Lehmann's bounds on two ¹Σ⁺ levels of two electrons on three charges 2/3 (line with spacings R and 2R, R = 4 bohr)

Two electrons move in the continuum around fixed point charges: X(1), X(2) and X(3) lie on a line in that order, with spacings R and 2R, where R = 4. In atomic units Ĥ = h₁ + h₂ + 1/r₁₂, with h = −∇²/2 − (2/3)/r_X(1) − (2/3)/r_X(2) − (2/3)/r_X(3). Energies omit the Coulomb energy among the centres, (4/9)/4 + (4/9)/8 + (4/9)/12 ≈ 0.204. The point group is C∞v, of whose rotations about the z axis only multiples of 45° are used to sort the states. In the sector ¹Σ⁺ (totally symmetric), the levels are E₀ ≤ E₁ ≤ …, with each multiplet counted once. Enclose the lowest few together.

Energy bounds are rounded outwards (lower ones and ρ down, upper ones up), and certified gaps are rounded up. The height above E₀ and its percentage come from the printed bounds.

The states of h below −0.127 are counted by the eigenvalues above 1 of its Birman–Schwinger kernel. Expanding that in 1155 Sturmians, with a bound on the rest, shows that eigenvalue number 18 is at most 0.977, so there are only 17: 7×σ + 4×π + δ. Gaussian orbitals |i⟩ approximate those, and 5×σ + 3×π + δ more allow for correlation. Bounds on their residuals prove h ≥ Σ eᵢ|i⟩⟨i| − 0.127(1 − P), where P projects on all 30. These are the main ones used below, with their radius about the centre of charge, their mean inverse distance from each kind of centre (which shows where they sit) and their e:

orbital | √⟨r²⟩ | ⟨1/r_X(1)⟩ | ⟨1/r_X(2)⟩ | ⟨1/r_X(3)⟩ | e
1σ | 3.94 | 0.43 | 0.54 | 0.11 | −0.4984
2σ | 5.10 | 0.47 | 0.39 | 0.16 | −0.3827
3σ | 6.71 | 0.14 | 0.18 | 0.60 | −0.3605
4σ | 6.3 | 0.15 | 0.24 | 0.19 | −0.2202

Without repulsion a configuration has its bare energy, the sum of its e. A state with an electron outside P is only known to lie above −0.4984 − 0.127 = −0.6254, a ceiling on every bound from these orbitals. Bazley's projection restores part of the repulsion: by Cauchy–Schwarz, 1/r₁₂ is at least the operator that is (Q r₁₂ Q)⁻¹ on a set Q of configurations and 0 elsewhere, so that replacement lowers every level.

Alone in Q, a configuration is lifted by 1/⟨r₁₂⟩, which is less than its true ⟨1/r₁₂⟩, while the others stay at their bare energies. The lowest few are:

sector | configuration | bare | ⟨r₁₂⟩ | bare + 1/⟨r₁₂⟩ | ⟨1/r₁₂⟩
¹Σ⁺ | (1σ)² | −0.4984 − 0.4984 = −0.9968 | 3.480 | −0.71 | 0.382
¹Σ⁺ | 1σ 2σ | −0.4984 − 0.3827 = −0.8811 | 3.818 | −0.62 | 0.399
¹Σ⁺ | 1σ 3σ | −0.4984 − 0.3605 = −0.8589 | 8.888 | −0.75 | 0.158
¹Σ⁺ | (2σ)² | −0.3827 − 0.3827 = −0.7654 | 5.516 | −0.58 | 0.288
¹Σ⁺ | 2σ 3σ | −0.3827 − 0.3605 = −0.7432 | 7.519 | −0.61 | 0.222
¹Σ⁺ | (3σ)² | −0.3605 − 0.3605 = −0.7210 | 4.900 | −0.52 | 0.351
¹Σ⁺ | 1σ 4σ | −0.4984 − 0.2202 = −0.7186 | 6.966 | −0.58 | 0.206

That projection supplies a ρ ≤ Eₙ. Take the lowest n Ritz functions ψ of K correlated Gaussians, with upper bounds λ and residuals r = (Ĥ − λ)ψ. If their matrix of (Ĥ − x)(Ĥ − ρ) has k negative eigenvalues, then at least k levels lie between x and ρ, so Eₙ₋ₖ > x. That is Lehmann's bound. Even with half its kinetic energy, h is certified to stay above −0.8. So with T the electrons' kinetic energy and any s > 0, Ĥ + c ≥ (T + s)/2 for c = 1.6 + s/2. Dividing the product by Ĥ + c gives a weighted bound, in which (ρ + c)μ takes the place of ‖r‖² when x is near λ, for a certified μ ≥ 2⟨r|(T + s)⁻¹|r⟩. For comparison, "one by one" estimates the gap from applying that to single functions from the top down, each taking as its ρ the better of the result for the level above and Bazley's bound on it.

¹Σ⁺ has 12·13/2 (σ⊗σ) + 7·8/2 (π⊗π) + 2·3/2 (δ⊗δ) = 109 configurations. With Q made from the lowest orbitals:

orbitals | size of Q | E₀ ≥ | E₁ ≥ | E₂ ≥
1 | 1 | −0.8811 | −0.8589 | −0.7654
2 | 3 | −0.8589 | −0.7432 | −0.7210
3 | 6 | −0.7586 | −0.7186 | −0.7123
5 | 7 | −0.7586 | −0.7186 | −0.7114
8 | 13 | −0.7584 | −0.7115 | −0.6821
12 | 25 | −0.7581 | −0.7112 | −0.6485
17 | 39 | −0.7580 | −0.7109 | −0.6382
23 | 63 | −0.7576 | −0.7095 | −0.6377
30 | 109 | −0.7574 | −0.7072 | −0.6370

Take n = 2, ρ = −0.637, s = 0.5 and c = 1.85. In brackets is each Ritz value's gap to its weighted lower bound, with both rounded outwards:

K | λ₀ | λ₁ | seconds
8 | −0.739 (0.409) | −0.684 (0.331) | 0.5
16 | −0.7530 (0.1254) | −0.697 (0.132) | 1
32 | −0.7560 (0.0179) | −0.7017 (0.0465) | 2.0
64 | −0.75670 (0.00289) | −0.7028 (0.0072) | 5.0
128 | −0.75681 (0.00036) | −0.70302 (0.00076) | 14
256 | −0.756822 (0.000030) | −0.703036 (0.000080) | 48

At K = 256, the certified gaps compare with the estimates from the matrix's diagonal alone:

level | ‖r‖²/(ρ − λ) | unweighted gap | μ(ρ + c)/(ρ − λ) | weighted gap | one by one
E₀ | 0.00357/0.119822 ≈ 0.030 | 0.030 | 2.85×10⁻⁶·1.213/0.119822 ≈ 2.9×10⁻⁵ | 0.000030 | 6.1×10⁻⁵
E₁ | 0.00324/0.066036 ≈ 0.049 | 0.049 | 4.26×10⁻⁶·1.213/0.066036 ≈ 7.8×10⁻⁵ | 0.000080 | 7.8×10⁻⁵

level | leading configurations (uncertified) | best enclosure | height above E₀
E₀ | 1σ 3σ 81%, 1σ 2σ 12% | [−0.756852, −0.756822] | —
E₁ | (1σ)² 74%, 1σ 4σ 9% | [−0.703116, −0.703036] | [0.053706, 0.053816] (±0.10%)